Inner projections for two electrons on a 4-sphere

Two electrons on the surface of a 4-sphere in ℝ⁵ have H = −½(∇₁² + ∇₂²) + V, with V = 10/r along the chord r, for unit radius. For a radius of 10 bohr the energy is E/100 hartree. E is the third level of symmetry ³D°, whose states are functions of r times (x₁y₂ − x₂y₁)(z₁ + z₂) + (x₁z₂ − x₂z₁)(y₁ + y₂).

Bounds are rounded outwards (lower ones down, upper ones up). Gaps come from the printed numbers.

Write the state as f(r) times the free state with orbital momenta 1 and 2. On f, H = 7 + K + V, and means ⟨…⟩ have the weight r⁵(4 − r²)³ on [0, 2]. Here Krᵏ = ¼k(k + 12) rᵏ − k(k + 4) rᵏ⁻², so Kr = −5/r + (13/4)r, Kr² = −12 + 7r² and Kr³ = −21r + (45/4)r³. Its levels are 0, 7, 16, 27, 40, … ⟨Krᵏ⟩ = 0 and ⟨r⟩ = 1280/1001 give ⟨r⁻¹⟩ = 64/77, ⟨r²⟩ = 12/7, ⟨r³⟩ = 1024/429, ⟨r⁴⟩ = 24/7, ⟨r⁵⟩ = 12288/2431, ⟨r⁶⟩ = 160/21, ⟨r⁷⟩ = 49152/4199, ⟨r⁸⟩ = 128/7 and ⟨r⁹⟩ = 65536/2261.

Schwarz's inequality gives V ≥ |g⟩⟨g|/⟨g²/V⟩ for any g. Choosing g = (K − ε)f makes this weaker repulsion solvable: it lifts as many of K's levels above ε as the quadratic form G = ⟨fg⟩ + ⟨g²/V⟩ has negative directions. Try f = 1 − (4/3)r² + (3/8)r⁴, with Kf = 16 − (64/3)r² + 6r⁴ and 1/V = r/10:
⟨f²⟩ = ⟨1 − (8/3)r² + (91/36)r⁴ − r⁶ + (9/64)r⁸⟩ = 1 − 32/7 + 26/3 − 160/21 + 18/7 = 1/21
⟨rf²⟩ = ⟨r − (8/3)r³ + (91/36)r⁵ − r⁷ + (9/64)r⁹⟩ = 1280/1001 − 8192/1287 + 7168/561 − 49152/4199 + 9216/2261 = 177920/2909907.
So G = (17792/2909907)(ε − 16)² − (1/21)(ε − 16), negative from 16.000 to 23.788. Hence E − 7 ≥ 23.788.

At ε = 25.15, one of three levels must be lifted:
f = 1 + 8.06r − 14.15r² + 5.444r³
g = −40.3/r + 144.65 − 290.838r + 256.8225r² − 75.6716r³
⟨fg⟩ ≈ −3.99018
⟨g²/V⟩ ≈ 3.98970.
G ≈ −0.00048 < 0, so E − 7 ≥ 25.15. Bazley's projection on 3, 4, 8, 16 and 32 of K's eigenfunctions gives 25.136, 25.305, 25.3545, 25.35729 and 25.3574396.

Building f from the first n of 1, r, r², …, with Rayleigh–Ritz in the same, encloses E − 7. Gaps are relative to V's shift of this level, about 9.36.
n | lower | upper | gap | time
6 | 25.35734 | 25.35748 | 0.0015% | 20 ms
8 | 25.35744576422 | 25.35744576433 | 1.2×10⁻⁹% | 30 ms
So 32.35744576422 ≤ E ≤ 32.35744576433.